Temple and Lehmann bounds for a harmonic trap with a Gaussian plug in the s wave

In the continuum in three dimensions, H = −½∇² + V(r) (ħ = 1, unit mass), with V(r) = r²/2 + 20e^(−0.5r²). Bound the lowest level E with ℓ = 0, using N-term polynomials in r times r e^(−0.6r) or in r² times r e^(−0.1r²) as reduced radial functions. Errors are relative to the kinetic energy.

Bounds are rounded outwards (lower ones down, upper ones up), and Temple's parameter ρ is rounded down. Errors and the gap come from the printed numbers.

Temple's bound, E ≥ ⟨H⟩ − σ²/(ρ − ⟨H⟩) with σ² = ⟨H²⟩ − ⟨H⟩², follows from (H − E)(H − ρ) ≥ 0. It needs a ρ above ⟨H⟩ and no higher than the rest of this sector's spectrum. A validated node count allows ρ = 7.43. For reference, node counting gives 5.1822 < E < 5.1823, with a kinetic energy near 0.576. The tables give the N-term Ritz upper bound, that state's variance and Temple bound, and Lehmann's lower bound. Brackets give errors from the middle of the node count's interval.

For u = r e^(−0.6r), Hu/u = 0.6/r − 0.18 + 0.5r² + 20e^(−0.5r²). ⟨1/r⟩ = 3/5 = 0.6, ⟨r²⟩ = 25/3 ≈ 8.333333 and ⟨e^(−0.5r²)⟩ ≈ 0.2124415, so ⟨H⟩ ≈ 8.59550. The square is 0.36/r² − 0.216/r + 0.0324 + 0.6r − 0.18r² + 0.25r⁴ + 24e^(−0.5r²)/r − 7.2e^(−0.5r²) + 20r²e^(−0.5r²) + 400e^(−r²), so ⟨H²⟩ ≈ 0.259 − 0.130 + 0.032 + 1.500 − 1.500 + 43.403 + 5.991 − 1.530 + 6.883 + 45.880 ≈ 100.79 and σ² ≈ 26.91. As ⟨H⟩ isn't below ρ, there is no lower bound yet.
With u normalized and ru added, the matrices of 1, H and H² are S ≈ [[1, 2.5], [2.5, 8.33333]], H ≈ [[8.5955, 22.3973], [22.3973, 94.1887]] and G ≈ [[100.789, 306.157], [306.157, 1756.13]]. From the unrounded entries, Ritz's equation is λ² − 25.8391λ + 147.821 ≈ 0.
N | Ritz | its σ² | its Temple bound | Lehmann
1 | 8.60 (593%) | 26.9 | none | none
2 | 8.55 (585%) | 23.9 | none | none
3 | 7.45 (394%) | 32.1 | none | none
4 | 6.4362 (218%) | 21.00 | −14.7 (3450%) | −6.7 (2060%)
6 | 6.1933 (176%) | 11.54 | −3.14 (1440%) | −0.31 (954%)
8 | 5.772 (102%) | 20.3 | −6.5 (2030%) | 2.59 (450%)
At N = 8 (2.2 s), the Ritz state's innermost 1% of probability carries 3% of σ², and its outermost 1% carries 89%.

For u = r e^(−0.1r²), Hu/u = 0.3 + 0.48r² + 20e^(−0.5r²). ⟨r²⟩ = 7.5 and ⟨e^(−0.5r²)⟩ = 2√14/49 ≈ 0.1527207, so ⟨H⟩ ≈ 6.95441. The square is 0.09 + 0.288r² + 0.2304r⁴ + 12e^(−0.5r²) + 19.2r²e^(−0.5r²) + 400e^(−r²), so ⟨H²⟩ ≈ 0.09 + 2.16 + 21.60 + 1.83 + 6.28 + 27.22 ≈ 59.18 and σ² ≈ 10.82. Temple subtracts 10.82/0.4756 ≈ 22.75.
Adding r²u gives S ≈ [[1, 7.5], [7.5, 93.75]], H ≈ [[6.95441, 53.7952], [53.7952, 854.001]] and G ≈ [[59.1826, 466.718], [466.718, 9537.47]]. From the unrounded entries, Ritz's equation is λ² − 18.6413λ + 81.2041 ≈ 0. Lehmann's bound, the best Temple bound in the span, is the root below ρ of det(G − ρH − λ(H − ρS)), here λ² − 0.979050λ − 247.917 ≈ 0.
N | Ritz | its σ² | its Temple bound | Lehmann
1 | 6.955 (308%) | 10.8 | −15.8 (3640%) | −15.8 (3640%)
2 | 6.94 (305%) | 10.9 | −15.4 (3570%) | −15.3 (3560%)
3 | 6.462 (222%) | 8.61 | −2.44 (1320%) | −1.40 (1140%)
4 | 5.855 (117%) | 5.50 | 2.36 (490%) | 3.53 (287%)
6 | 5.370 (33%) | 1.966 | 4.415 (133%) | 4.826 (62%)
8 | 5.330 (26%) | 1.242 | 4.738 (77%) | 4.887 (51%)
At N = 8 (70 ms), the Ritz state's innermost 1% of probability carries 51% of σ², and its outermost 1% carries 9%.

With ρ = 7.43, the tables give at best 4.887 ≤ E ≤ 5.330, a gap of 77%.